He₂³⁺ at a bond length of 1.5 in a trap, lowest σu state: a lower bound from the local energy, built term by term

An electron moves around two fixed nuclei on the z axis: A, of charge 2, at z = −0.75, and B, of charge 2, at z = 0.75. Its distances are a from A, b from B and r from the origin. A harmonic trap of frequency 2 is centred on the origin. E is the lowest level with angular momentum 0 about the z axis that is odd in z. In atomic units, without the constant Coulomb energy between A and B,
  H = −∇²/2 + V, with V = −2/a − 2/b + 2r².
A large variational calculation gives E ≈ −0.79647 (computed). The task is to prove a lower bound without a basis set.

Use the prolate spheroidal coordinates λ = 2(a + b)/3 and μ = 2(a − b)/3, and let p = λ² − μ², so that λ ≥ 1, −1 ≤ μ ≤ 1 and V = 9(−1 + λ² + μ²)/8 − 16λ/(3p). The lowest state is unique and has no nodes beyond those that its symmetry forces, so it is χ times a function of λ and μ that is even in μ, where χ = z. As ∇²χ = 0, ∇²(χf) = χΔf, where Δf = ∇²f + 2∇χ·∇f/χ. Then
  |∇λ|² = 16(λ² − 1)/(9p), |∇μ|² = 16(1 − μ²)/(9p), ∇λ·∇μ = 0, Δλ = 64λ/(9p) − 32/(9λp), Δμ = 32/(9μp) − 64μ/(9p).

The local energy of φ = χ exp(−S) is
  W = Hφ/φ = V + ΔS/2 − |∇S|²/2.
For any state ψ of this form, integration by parts gives ⟨ψ|H − W|ψ⟩ = ∫|∇ψ − ψ∇φ/φ|²/2 ≥ 0, so E ≥ inf W (Barta's inequality). Here S must be finite inside the region. It may have cusps, but no kink across a surface, which would add a delta function to W. W is concave in the coefficients of S, so optimizing them is a convex problem with one constraint for each configuration, and only a few constraints are active. Adding a multiple of f to S changes W at the rate Δf/2 − ∇S·∇f. It can raise the best bound by at most its coefficient times the sum of these rates, weighted by the active constraints' Lagrange multipliers. Limits are for ε → 0⁺. Where W diverges, the constraint is that its leading coefficient is not negative, and the rates are those of that coefficient. The rates use the printed coefficients. Multipliers and optimized values are only computed. The multipliers add up to 1, apart from those where W diverges, and negligible ones are left out. “Proved” means that W ≥ the bound, with its denominators cleared, was verified rigorously for all configurations by Bernstein subdivision. Proved bounds are rounded down, and the gaps and their percentages come from the bounds and E as printed.

Start with S = αλ, for which
  W = −16α/(9λp) − 8α²(λ² − 1)/(9p) + 9(−1 + λ² + μ²)/8 + 16(2α − 3)λ/(9p).
With α = 3, E ≥ −2.01 is proved, which leaves a gap of 1.2 to the computed E.
At the optimum, the active constraints are:
  (1) λ = 1.334, μ = 1 (on the axis, 0.25 from B): multiplier 1
  (2) λ = 1 + ε, μ = 1 (at B): εW → 8α/9 − 8/3, multiplier 1.1
Constraint (1) lies on μ = 1, where
  W = −8α²/9 + 9λ²/8 − 16α/(9λ(λ² − 1)) + 16(2α − 3)λ/(9(λ² − 1)).

Each new term comes from a scan of simple ones, with constants sized from the variational wave function. Every candidate in turn is added, with all the coefficients roughly optimized, and one is picked by how much of the gap it closes, with a penalty for a long Δf. The other candidates shown are sampled afterwards, favouring those that gain, but leaving out any that beat it or nearly tie. Pairs of the candidates shown are tried too, though some may be skipped. A pair is kept only if it looks clearly better than those tried that include the term picked and have no tiny coefficient. The search also tries dropping a term that it added earlier, or changing any constant in it. These tries are reported only when they are adopted.

Round 1. About 45 candidates are tried for a term βf, including these:
  f = λ/(5 + λ), Δf = (−32/(λ(5 + λ)) + 64λ/(5 + λ) + 32(2 − 3λ²)/(5 + λ)² + 32(λ³ − λ)/(5 + λ)³)/(9p).
  f = λ/(1 + λ), Δf = −32(1 − λ − λ²)/(9λ(1 + λ)²(λ² − μ²)).
  f = ln(2 − μ²), Δf = (32(5μ² − 3)/(2 − μ²) + 64(μ⁴ − μ²)/(2 − μ²)²)/(9p).
  f = λμ⁴, Δf = 32(10λμ² − μ⁴/λ − 12λμ⁴)/(9p).
  f = μ²/λ, Δf = 32(1/λ − 2μ²/λ)/(3p).
With all the coefficients optimized again:
  f | rates at (1), (2) | weighted sum | best β | bound
  λ/(5 + λ) | −0.15, 0.12 | −0.018 | −3.7 | −1.96
  λ/(1 + λ) | −0.32, 0.22 | −0.078 | −0.55 | −1.98
  ln(2 − μ²) | 4.6, 1.8 | 6.6 | 0.18 | −1.06
  λμ⁴ | −13, −2.7 | −16 | −0.073 | −1.13
  μ²/λ | −2.1, −2.7 | −5.1 | −0.17 | −1.40
Keep ln(2 − μ²), so that S = αλ + β ln(2 − μ²).
With β = 0.18 and α = 2.7, E ≥ −1.06 is proved, which leaves a gap of 0.26.
At the optimum, the active constraints are:
  (1) λ = 1.295, μ = 0.89 (0.30 from B): multiplier 0.6
  (2) λ = 1.3, μ = 0 (in the midplane): multiplier 0.4
Constraint (2) lies on μ = 0, where
  W = −16α/(9λ³) − 8β/(3λ²) − 8α²(λ² − 1)/(9λ²) + 16(2α − 3)/(9λ) + 9(λ² − 1)/8.

Round 2. About 40 candidates are tried for a term γf, including these:
  f = ln(1 + λ²μ²), Δf = 32(3 + λ²μ²)/(9(1 + λ²μ²)²).
  f = 1/(5 + λ + μ) + 1/(5 + λ − μ), Δf = (32/(λ(5 + λ + μ)²) − 32/(μ(5 + λ + μ)²) + 64(μ − λ)/(5 + λ + μ)² + 32(λ² − μ²)/(5 + λ + μ)³ + 32/(λ(5 + λ − μ)²) + 32/(μ(5 + λ − μ)²) − 64(λ + μ)/(5 + λ − μ)² + 32(λ² − μ²)/(5 + λ − μ)³)/(9p).
  f = ln(5 + λ), Δf = (−32/(λ(5 + λ)) + 64λ/(5 + λ) − 16(λ² − 1)/(5 + λ)²)/(9p).
  f = ln(0.3 + λ²μ²), Δf = (96(λ² − μ²)/(0.3 + λ²μ²) + 64(λ²μ⁴ − λ⁴μ²)/(0.3 + λ²μ²)²)/(9p).
  f = ln(0.2 + μ²), Δf = (32(3 − 5μ²)/(0.2 + μ²) + 64(μ⁴ − μ²)/(0.2 + μ²)²)/(9p).
  f = λ/(5 + λ).
  f = λ², Δf = 32(5λ² − 3)/(9p).
With all the coefficients optimized again:
  f | rates at (1), (2) | weighted sum | best γ | bound
  ln(1 + λ²μ²) | −1.7, 5.3 | 1.1 | 0.0050 | −1.055
  1/(5 + λ + μ) + 1/(5 + λ − μ) | −0.00080, 0.033 | 0.013 | 8.5 | −1.014
  ln(5 + λ) | −0.020, −0.015 | −0.018 | −12 | −0.960
  ln(0.3 + λ²μ²) | −2.9, 18 | 5.5 | 0.0017 | −1.052
  ln(0.2 + μ²) | −2.4, 16 | 5.0 | 0.0019 | −1.052
  λ/(5 + λ) | −0.030, −0.019 | −0.026 | −7.3 | −0.965
  λ² | 1.3, 0.64 | 1.0 | 0.16 | −0.948
Keep λ², so that S = αλ + β ln(2 − μ²) + γλ².
With γ = 0.16, β = 0.158 and α = 2.383, E ≥ −0.95 is proved, which leaves a gap of 0.15.
At the optimum, the active constraints are:
  (1) λ = 1.5, μ = 0 (in the midplane): multiplier 0.83
  (2) λ = 1.5, μ = 0.93 (0.43 from B): multiplier 0.1
  (3) λ = 1, μ = 0.93 (between A and B, 0.053 from B): multiplier 0.07
Constraint (3) lies on λ = 1, where
  W = 9μ²/8 + 16(α + 2γ − 3)/(9(1 − μ²)) − 32β/(9(1 − μ²)(2 − μ²)) + 64βμ²/(9(1 − μ²)(2 − μ²)) − 16β/(9(2 − μ²)) − 32(β² + β)μ²/(9(2 − μ²)²).

Round 3. About 35 candidates are tried for a term δf, including these:
  f = ln(5 + λ² − μ²), Δf = (64(λ² − μ² − λ⁴ + μ⁴)/(5 + λ² − μ²)² − 32(6 − 5λ² − 5μ²)/(5 + λ² − μ²))/(9p).
  f = μ²/λ.
  f = ln(λ), Δf = 16(3 − 1/λ²)/(9p).
  f = 1/λ, Δf = −32/(9λp).
  f = μ⁴, Δf = 64(5μ² − 7μ⁴)/(9p).
  f = ln(0.5 + λ² − μ²), Δf = (64(λ² − μ² − λ⁴ + μ⁴)/(0.5 + λ² − μ²)² − 32(6 − 5λ² − 5μ²)/(0.5 + λ² − μ²))/(9p).
The rates are left out, because not all their weighted sums are reliable.
With all the coefficients optimized again:
  f | best δ | bound
  ln(5 + λ² − μ²) | no gain (meaning under about 1% of what is left to gain)
  μ²/λ | no gain
  ln(λ) | 0.98 | −0.846
  1/λ | −0.43 | −0.852
  μ⁴ | −0.013 | −0.934
  ln(0.5 + λ² − μ²) | no gain
Keep ln(λ), so that S = αλ + β ln(2 − μ²) + γλ² + δ ln(λ).
With δ = 1, γ = 0.505, β = 0.138 and α = 0.723, E ≥ −0.847 is proved, which leaves a gap of 0.051.
At the optimum, the active constraints are:
  (1) λ = 1.12, μ = 0 (in the midplane): multiplier 0.51
  (2) λ = 1.7, μ = 0.96 (0.56 from B): multiplier 0.25
  (3) λ = 1.14, μ = 0.956 (0.14 from B): multiplier 0.14
  (4) λ = 1.67, μ = 0 (in the midplane): multiplier 0.1

Round 4. About 30 candidates are tried for a term ηf, including these:
  f = μ²/(5 + λ), Δf = (32(3 − 5μ²)/(5 + λ) + 32μ²/(λ(5 + λ)²) − 64λμ²/(5 + λ)² + 32μ²(λ² − 1)/(5 + λ)³)/(9p).
  f = λμ⁴.
  f = ln(5 + λ² − μ²).
  f = μ²/λ.
  f = λμ², Δf = 32(3λ − μ²/λ − 3λμ²)/(9p).
  f = ln(0.2 + μ²).
  f = ln(1.5 − μ²), Δf = (32(5μ² − 3)/(1.5 − μ²) + 64(μ⁴ − μ²)/(1.5 − μ²)²)/(9p).
With all the coefficients optimized again:
  f | rates at (1), (2), (3), (4) | weighted sum | best η | bound
  μ²/(5 + λ) | 0.69, −0.15, −1.2, 0.29 | 0.18 | 0.17 | −0.835
  λμ⁴ | 0, −6.2, −11, 0 | −3.1 | −0.017 | −0.826
  ln(5 + λ² − μ²) | −0.32, −1.0, 2.5, −0.93 | −0.16 | −0.065 | −0.844
  μ²/λ | 3.8, 0.32, −7.2, 1.1 | 1.1 | no gain
  λμ² | 4.8, −4.8, −5.6, 3.2 | 0.78 | no gain
  ln(0.2 + μ²) | 21, −1.4, −6.9, 9.6 | 10 | 0.0062 | −0.813
  ln(1.5 − μ²) | −2.8, 2.1, 9.9, −1.3 | 0.35 | 0.037 | −0.839
Keep ln(0.2 + μ²), so that S = αλ + β ln(2 − μ²) + γλ² + δ ln(λ) + η ln(0.2 + μ²).
With η = 0.006, δ = 0.98, γ = 0.501, β = 0.165 and α = 0.74, E ≥ −0.8135 is proved, which leaves a gap of 0.017.

In all, S = 0.74λ + 0.165 ln(2 − μ²) + 0.501λ² + 0.98 ln(λ) + 0.006 ln(0.2 + μ²)
gives E ≥ −0.8135. The gap is 1.4% of the first one. Optimized, all the terms give −0.8128, and leaving out one that was added earlier would give:
  without ln(2 − μ²): −1.46
  without λ²: −0.982
  without ln(λ): −0.930